Weighted clusters for the spin-1 Heisenberg model on a six-coordinated tetragonal net, J = (1, 0.6)

Spins 1 sit on an infinite six-coordinated tetragonal net. Its 3D cell has two sites (A1, A2), and A2(−1,0,0) is A2 shifted by (−1,0,0) cells. Each cell's six bonds form two symmetry classes:
class 1, J₁ = 1: A1–A2, A1–A2(−1,0,0), A1–A2(−1,−1,0), A1–A2(0,−1,−1) (making a connected net)
class 2, J₂ = 0.6: A1–A1(0,0,1), A2–A2(0,0,1) (making chains)
H = Σ J Sᵢ·Sⱼ counts each bond once, with ħ = 1. Bound the ground-state energy per site, e.

Bounds are rounded outwards (lower ones down, upper ones up). Unless stated otherwise, gaps and percentages come from the printed numbers.

Let c₁, c₂ be the means of ⟨S·S⟩ over each class. Then e = 2c₁ + 0.6 c₂. Adding angular momenta shows 4c₁ ≥ −5 on a four-arm star (A1, A2, A2(−1,0,0), A2(−1,−1,0), A2(0,−1,−1)) and 4c₁ + 2c₂ ≥ −7 on a six-arm star (A1, A2, A1(0,0,1), A1(0,0,−1), A2(−1,0,0), A2(−1,−1,0), A2(0,−1,−1)). Multiplying by 0.2 and 0.3 and summing gives e ≥ −3.1000.

Any state bounds e from above. These repeat a unit along the given cell vectors, perhaps with commuting or disjoint gates on top, so that interval arithmetic can evaluate them on the infinite lattice.
optimized unit | repeated by | e ≤
ten unentangled spins | (1,1,0) (1,0,−3) (1,−1,−1) | −2.1034
ten spins with 30 commuting gates exp(−iθSᶻSᶻ), one a bond, in local axes | (1,1,0) (1,0,−3) (1,−1,−1) | −2.3406
two 10-site clusters | (1,0,2) (1,0,−3) (0,2,1) | −2.2328
two 10-site clusters joined by six 3-site and one 2-site gate | (1,0,2) (1,0,−3) (0,2,1) | −2.3026

For Anderson's cluster bound, spread one cell's total couplings, 4 for c₁ and 1.2 for c₂, over the matching terms in a cluster, to make an operator W. Averaged over its symmetry copies, ⟨W⟩ = 2e in the ground state, so e ≥ λ/2 for its lowest eigenvalue λ. The weights can be tuned, and other terms added with weights that cancel over equivalent places, since neither changes that average. These are six of 36 clusters tried with tuned weights, each the best trade-off of bound and simplicity in its size range, except V, picked as a weaker contrast:
I, A1 with three of its six neighbours: A1, A1(0,0,−1), A1(0,0,1), A2(−1,−1,0)
II, a pentagon: A1, A2, A1(1,0,0), A2(0,−1,0), A1(0,0,1)
III, a pentagon with two of its 18 neighbours: A1, A2, A1(1,0,0), A2(0,−1,0), A1(0,0,1), A2(0,0,1), A2(0,−1,−1)
IV, a square with four of its 16 neighbours: A1, A2, A2(0,0,1), A1(0,0,1), A1(1,0,0), A2(0,−1,0), A1(0,1,1), A2(−1,0,1)
V, a class-2 bond with six of its ten neighbours: A1, A1(0,0,1), A1(0,0,−1), A1(0,0,2), A2(−1,0,0), A2(0,0,1), A2(0,−1,−1), A2(−1,−1,1)
VI, a square with six of its 16 neighbours: A1, A2, A2(0,0,1), A1(0,0,1), A2(0,0,−1), A1(0,0,2), A1(1,0,0), A2(0,−1,0), A1(0,1,1), A2(−1,0,1)

The table has certified lower bounds on e, with the number of free weights in brackets. The gap is from a row's best bound to the best trial state's energy, relative to that energy's magnitude, 2.3406.
cluster | sites | bonds by class | equal weights | tuned weights | added pair terms | added four-site terms | gap | seconds
I | 4 | 1+2 | −4.1798 | −4.1798 (1) | −4.1798 (2) | none free | 79% | <0.1
II | 5 | 4+1 | −3.3976 | −3.3973 (1) | −3.3962 (4) | none free | 45% | 0.1
III | 7 | 6+3 | −3.1217 | −2.9865 (3) | −2.9484 (12) | −2.9268 (30) | 25% | 0.6
IV | 8 | 8+2 | −2.8947 | −2.8124 (2) | −2.7660 (8) | −2.7624 (14) | 18% | 0.8
V | 8 | 4+3 | −3.4370 | −3.4221 (1) | −3.4221 (2) | none free | 46% | 0.4
VI | 10 | 8+4 | −2.8516 | −2.7589 (3) | −2.6826 (14) | not run | 15% | 10
On VI, tuned weights close 18% of the gap from −2.8516 and added pair terms 15%. The 7 sites of III beat the 8 of V by 0.4953.

Number the sites of VI from 1 to 10. Each row's terms share its weight evenly.
for | terms | equal weight | mean in a ground state of that W | tuned weight
c₁ | 1–2, 3–4 | 1 | −1.196 | 1.06
c₁ | 2–7, 2–9, 4–8, 4–10 | 2 | −1.000 | 2.24
c₁ | 7–8, 9–10 | 1 | −1.476 | 0.7
c₂ | 1–4, 2–3 | 0.6 | −0.602 | 0.85
c₂ | 2–5, 4–6 | 0.6 | −1.117 | 0.35
Equal weights let c₁ be −1.476 on 7–8 but −1.000 on the equivalent 2–7. Tuning gives these two terms the weights 0.35 and 0.56, and both means become −1.113 in a mixture of the tuned W's lowest states. For total Sᶻ = 2, 3, 4, 5, 6, W's lowest levels are −5.5179, −5.5179, −5.5179, −5.2797, −4.8478, and no other sector goes below the least of them. With these rounded weights, interval Cholesky factorization proves W ≥ −5.5179, so e ≥ −2.7590. The table's −2.7589 comes from a separate certificate, with the weights tuned to seven decimals.

That optimum still tells apart operators that the lattice makes equivalent. Added terms equalize the sets (a), (b) and (c) in turn, each the best of up to four tried, using five of the eleven further free weights.
set | added terms | mean just before its turn | weight
(a) | S·S on 1–5, 3–6 | 0.869 | 0.25
(a) | S·S on 1–8, 1–10, 3–7, 3–9 | 0.285 | 0.16
(a) | S·S on 2–4 | 0.278 | −0.41
(b) | S·S on 1–7, 1–9, 3–8, 3–10 | 0.424 | 0.38
(b) | S·S on 2–8, 2–10, 4–7, 4–9 | 0.236 | −0.38
(c) | (S·S)² on 1–5, 3–6 | 1.081 | −0.12
(c) | (S·S)² on 1–8, 1–10, 3–7, 3–9 | 1.123 | −0.21
(c) | (S·S)² on 2–4 | 1.192 | 0.33
The five earlier weights are now 1.27, 2.49, 0.24, 0.6, 0.6. With this rounding, W ≥ −5.3708, so e ≥ −2.6854, a gain of 0.0736. With unrounded weights, the three steps bring 64%, 26% and 11% of the gain (101% in all, owing to rounding). The table's −2.6826 comes from a separate certificate, with all 14 free weights tuned to seven decimals.

The best lower bound is the table's entry for VI with added pair terms, whose certificate isn't printed. So −2.6826 ≤ e ≤ −2.3406, which is 0.2372 to 0.5792 below the unentangled state's −2.1034. Diagonalizing 12 sites with periods (1,1,−2) (1,0,1) (1,−1,−2) gives an uncertified −2.0594, which the upper bound rules out for the infinite lattice.
uncertified mean | optimum of cluster VI | best trial state | difference × coefficient in e
c₁ | −1.1034 | −0.9204 | 0.3660
c₂ | −0.7931 | −0.8330 | −0.0239
The last column adds up to 0.3421, which differs from cluster VI's gap of 0.3420 owing to rounding.

Retuning cluster IV, without added terms, at other values of J₂ gives these bounds, beside its uncertified means:
J₂ | e ≥ | c₁ | c₂
0 | −2.6541 | −1.33 | 0.90
0.2 | −2.5157 | −1.27 | 0.08
0.4 | −2.6116 | −1.14 | −0.82
0.8 | −3.0591 | −1.01 | −1.31
1 | −3.3322 | −0.96 | −1.42
1.4 | −3.9322 | −0.87 | −1.57
Used as a trial state at another J₂, the original ground state has energy e + (c₂)(J₂ − 0.6), which can't be below that row's bound. Since e ≤ −2.3406, J₂ = 1.4 gives c₂ ≥ (−3.9322 + 2.3406)/0.8 ≥ −1.990 and J₂ = 0.2 gives c₂ ≤ (−2.5157 + 2.3406)/(−0.4) ≤ 0.438.